A ladder of bounds on the lowest ¹Σ⁺, ³Σ⁺ and ³Π levels of two electrons on charges 5/4 and 1 at R = 4 bohr

Two electrons move in the continuum around fixed point charges: X(1) and X(2) are a distance R apart, where R = 4. In atomic units Ĥ = h₁ + h₂ + 1/r₁₂, with h = −∇²/2 − (5/4)/r_X(1) − 1/r_X(2). Energies omit the Coulomb energy among the centres, (5/4)/4 = 0.3125. The point group is C∞v, of whose rotations about the z axis only multiples of 45° are used to sort the states. In each of the sectors ¹Σ⁺ (totally symmetric), ³Σ⁺ and ³Π (transforming like x), the levels are E₀ ≤ E₁ ≤ …, with each multiplet counted once. Enclose E₀.

Bounds are rounded outwards (lower ones and ρ down, upper ones up). Percentage gaps come from the printed numbers.

The simplest bound unites the centres. With the hydrogen-like g_A = −∇²/2 − 2.25/r_A, h = (5/9)g_X(1) + (4/9)g_X(2), so dropping the repulsion and filling each g's shells gives at least −5.0625 for singlets (1s²) and −3.1640625 for triplets (1s 2s). The states of h below −0.125 are counted by the eigenvalues above 1 of its Birman–Schwinger kernel. Expanding that in 1300 Sturmians, with a bound on the rest, shows that eigenvalue number 30 is at most 0.979, so there are only 29: 9×σ + 6×π + 3×δ + φ. Gaussian orbitals |i⟩ approximate those, and 4×σ + 2×π more allow for correlation. Bounds on their residuals prove h ≥ Σ eᵢ|i⟩⟨i| − 0.125(1 − P), where P projects on all 37. These are the main ones used below, with their radius about the centre of charge, their mean inverse distance from each kind of centre (which shows where they sit) and their e:

orbital | √⟨r²⟩ | ⟨1/r_X(1)⟩ | ⟨1/r_X(2)⟩ | e
1σ | 2.16 | 1.21 | 0.28 | −1.0388
2σ | 2.64 | 0.32 | 0.99 | −0.8053
1π | 3.66 | 0.33 | 0.28 | −0.4282
3σ | 3.55 | 0.38 | 0.39 | −0.3764
4σ | 5.1 | 0.33 | 0.19 | −0.3592
5σ | 6.0 | 0.20 | 0.28 | −0.2983
2π | 4.9 | 0.25 | 0.26 | −0.2916
3π | 7.8 | 0.17 | 0.16 | −0.2166

¹Σ⁺ has 13·14/2 (σ⊗σ) + 8·9/2 (π⊗π) + 3·4/2 (δ⊗δ) + 1·2/2 (φ⊗φ) = 134 configurations. ³Σ⁺ has 13·12/2 (σ⊗σ) + 8·7/2 (π⊗π) + 3·2/2 (δ⊗δ) = 109 configurations. ³Π has 13·8 (σ⊗π) + 8·3 (π⊗δ) + 3·1 (δ⊗φ) = 131 configurations. Without repulsion a configuration has its bare energy, the sum of its e. A state with an electron outside P is only known to lie above −1.0388 − 0.125 = −1.1638, a ceiling on every bound from these orbitals. Bazley's projection restores part of the repulsion: by Cauchy–Schwarz, 1/r₁₂ is at least the operator that is (Q r₁₂ Q)⁻¹ on a set Q of configurations and 0 elsewhere, so that replacement lowers every level.

Alone in Q, a configuration is lifted by 1/⟨r₁₂⟩, which is less than its true ⟨1/r₁₂⟩, while the others stay at their bare energies. The lowest few are:

sector | configuration | bare | ⟨r₁₂⟩ | bare + 1/⟨r₁₂⟩ | ⟨1/r₁₂⟩
¹Σ⁺ | (1σ)² | −1.0388 − 1.0388 = −2.0776 | 1.866 | −1.54 | 0.749
¹Σ⁺ | 1σ 2σ | −1.0388 − 0.8053 = −1.8441 | 3.791 | −1.58 | 0.343
¹Σ⁺ | (2σ)² | −0.8053 − 0.8053 = −1.6106 | 2.326 | −1.18 | 0.613
¹Σ⁺ | 1σ 3σ | −1.0388 − 0.3764 = −1.4152 | 3.758 | −1.15 | 0.383
³Σ⁺ | 1σ 2σ | −1.0388 − 0.8053 = −1.8441 | 4.145 | −1.60 | 0.264
³Σ⁺ | 1σ 3σ | −1.0388 − 0.3764 = −1.4152 | 3.953 | −1.16 | 0.308
³Σ⁺ | 1σ 4σ | −1.0388 − 0.3592 = −1.3980 | 4.556 | −1.18 | 0.263
³Σ⁺ | 1σ 5σ | −1.0388 − 0.2983 = −1.3371 | 6.497 | −1.18 | 0.181
³Π | 1σ 1π | −1.0388 − 0.4282 = −1.4670 | 3.951 | −1.21 | 0.300
³Π | 1σ 2π | −1.0388 − 0.2916 = −1.3304 | 5.162 | −1.14 | 0.235
³Π | 1σ 3π | −1.0388 − 0.2166 = −1.2554 | 7.441 | −1.12 | 0.166
³Π | 2σ 1π | −0.8053 − 0.4282 = −1.2335 | 4.409 | −1.01 | 0.263

With Q made of all configurations of the lowest orbitals (12 s in all), each sector's first two levels are bounded as follows:

orbitals | size of Q in ¹Σ⁺ | E₀ ≥ | E₁ ≥ | size of Q in ³Σ⁺ | E₀ ≥ | E₁ ≥ | size of Q in ³Π | E₀ ≥ | E₁ ≥
1 | 1 | −1.8441 | −1.6106 | 0 | −1.8441 | −1.4152 | 0 | −1.4670 | −1.3304
2 | 3 | −1.6276 | −1.4592 | 1 | −1.6029 | −1.4152 | 0 | −1.4670 | −1.3304
4 | 4 | −1.6267 | −1.4586 | 1 | −1.6029 | −1.4152 | 2 | −1.3304 | −1.2554
5 | 7 | −1.6254 | −1.4555 | 3 | −1.5997 | −1.3980 | 3 | −1.3304 | −1.2554
7 | 16 | −1.6220 | −1.4516 | 10 | −1.5970 | −1.2311 | 5 | −1.3304 | −1.2554
13 | 22 | −1.6216 | −1.4503 | 13 | −1.5968 | −1.2311 | 18 | −1.2202 | −1.2047
18 | 47 | −1.6206 | −1.4485 | 34 | −1.5959 | −1.2012 | 36 | −1.2200 | −1.1993
29 | 73 | −1.6204 | −1.4473 | 54 | −1.5956 | −1.2011 | 75 | −1.2196 | ceiling
33 | 101 | −1.6164 | −1.4376 | 79 | −1.5930 | −1.2003 | 101 | −1.2187 | ceiling
37 | 134 | −1.6142 | −1.4237 | 109 | −1.5911 | −1.1994 | 131 | −1.2174 | ceiling

For a normalized ψ of K symmetrized correlated Gaussians, λ = ⟨Ĥ⟩ is an upper bound and r = (Ĥ − λ)ψ is the residual. If λ < ρ ≤ E₁, then (Ĥ − E₀)(Ĥ − ρ) ≥ 0, which gives Temple's E₀ ≥ λ − ‖r‖²/(ρ − λ). Even with half its kinetic energy, h is certified to stay above −1.96. So with T the electrons' kinetic energy and any s > 0, Ĥ + c ≥ (T + s)/2 for c = 3.92 + s/2. Dividing the product by Ĥ + c discounts the residual's short wavelengths, and gives the weighted bound E₀ ≥ λ − μ(ρ + c)/(ρ − λ) for a certified μ ≥ 2⟨r|(T + s)⁻¹|r⟩. Both norms are rounded up far enough to cover the rounding of λ.

¹Σ⁺ has ρ = −1.424, s = 1 and c = 4.42:

K | λ | ‖r‖² | μ | Temple's bound | weighted bound | seconds
4 | −1.577 | 0.789 | 0.0491 | −6.74 | −2.539 | 0.05
8 | −1.600 | 0.571 | 0.0180 | −4.85 | −1.907 | 0.1
16 | −1.6077 | 0.316 | 0.00392 | −3.33 | −1.6717 | 0.3
32 | −1.6094 | 0.149 | 0.000632 | −2.414 | −1.6197 | 0.6
64 | −1.609643 | 0.0521 | 5.58×10⁻⁵ | −1.891 | −1.610544 | 1.5
128 | −1.6096633 | 0.0199 | 3.55×10⁻⁶ | −1.717 | −1.6097206 | 4.7
256 | −1.60966448 | 0.00903 | 4.27×10⁻⁷ | −1.6584 | −1.60967138 | 18

In the last row ρ − λ = 0.18566448, so the weighted bound subtracts 4.27×10⁻⁷·2.996/0.18566448 ≤ 0.00000690.

³Σ⁺ has ρ = −1.2, s = 1 and c = 4.42:

K | λ | ‖r‖² | μ | Temple's bound | weighted bound | seconds
4 | −1.564 | 0.789 | 0.0423 | −3.74 | −1.939 | 0.05
8 | −1.5840 | 0.472 | 0.00917 | −2.82 | −1.6609 | 0.1
16 | −1.5879 | 0.278 | 0.00206 | −2.305 | −1.6051 | 0.2
32 | −1.58874 | 0.117 | 0.000237 | −1.890 | −1.59071 | 0.6
64 | −1.588840 | 0.0371 | 1.82×10⁻⁵ | −1.6843 | −1.588991 | 1.5
128 | −1.5888472 | 0.0153 | 1.40×10⁻⁶ | −1.6282 | −1.5888588 | 5.0
256 | −1.58884769 | 0.00899 | 2.54×10⁻⁷ | −1.6120 | −1.58884980 | 20

In the last row ρ − λ = 0.38884769, so the weighted bound subtracts 2.54×10⁻⁷·3.22/0.38884769 ≤ 0.00000211.

³Π has ρ = −1.164, s = 1 and c = 4.42 (its Gaussians also reach ³Φ, which Bazley's bound puts above −1.1638):

K | λ | ‖r‖² | μ | Temple's bound | weighted bound | seconds
4 | −1.200 | 0.495 | 0.0187 | −15.0 | −2.892 | 0.07
8 | −1.2103 | 0.320 | 0.00761 | −8.13 | −1.7455 | 0.2
16 | −1.2139 | 0.201 | 0.00212 | −5.25 | −1.3523 | 0.4
32 | −1.2150 | 0.0934 | 0.000336 | −3.05 | −1.2365 | 1
64 | −1.21513 | 0.0303 | 5.58×10⁻⁵ | −1.808 | −1.21869 | 2.6
128 | −1.215155 | 0.0238 | 8.95×10⁻⁶ | −1.681 | −1.215725 | 7.5
256 | −1.215158 | 0.0127 | 2.56×10⁻⁶ | −1.464 | −1.215321 | 27

In the last row ρ − λ = 0.051158, so the weighted bound subtracts 2.56×10⁻⁶·3.256/0.051158 ≤ 0.000163.

Here are the lower bounds together. In brackets is each one's gap to the best upper bound, relative to the ionization energy (the ion's ground energy, from a separate trial function, less this level's upper bound: −1.038 + 1.609 = 0.571 for ¹Σ⁺, −1.038 + 1.588 = 0.550 for ³Σ⁺, −1.038 + 1.215 = 0.177 for ³Π).

method | ¹Σ⁺ | ³Σ⁺ | ³Π
united centres | −5.063 (605%) | −3.165 (287%) | −3.165 (1102%)
bare | −2.0776 (82%) | −1.8441 (46%) | −1.4670 (142%)
Bazley, one configuration | −1.8441 (41%) | −1.6029 (2.6%) | −1.3304 (65%)
Bazley, 37 orbitals | −1.6142 (0.79%) | −1.5911 (0.41%) | −1.2174 (1.3%)
Temple | −1.6584 (8.5%) | −1.6120 (4.2%) | −1.464 (141%)
weighted | −1.60967138 (0.0012%) | −1.58884980 (0.00038%) | −1.215321 (0.092%)
E₀ ∈ | [−1.60967138, −1.60966448] | [−1.58884980, −1.58884769] | [−1.215321, −1.215158]

³Σ⁺ − ¹Σ⁺ is in [0.02081468, 0.02082369], and the first row whose bound on ³Σ⁺ proves that order is "Bazley, one configuration". ³Π − ¹Σ⁺ is in [0.39434348, 0.39451338], and the first row whose bound on ³Π proves that order is "bare". Adding 0.3125 for the centres puts ¹Σ⁺ below −1.297, at least 0.015 below separated centres with one 1s electron on a charge 5/4 and one 1s electron on a charge 1 (−25/32 − 1/2 = −1.28125). Adding 0.3125 for the centres puts ³Σ⁺ above −1.277, at least 0.004 above separated centres with one 1s electron on a charge 5/4 and one 1s electron on a charge 1. The lowest triplet is ³Σ⁺, as the same methods give ³Π ≥ −1.215321 and at least −1.1638 in every other sector. The last trial functions have these means, which are not bounds (Σ runs over the electrons, and equivalent centres are averaged):

state | kinetic energy | r₁₂ | 1/r₁₂ | Σ1/r_X(1) | Σ1/r_X(2)
¹Σ⁺ | 1.201 | 4.14 | 0.277 | 1.522 | 1.186
³Σ⁺ | 1.311 | 4.41 | 0.245 | 1.507 | 1.262
³Π | 0.890 | 5.60 | 0.207 | 1.416 | 0.542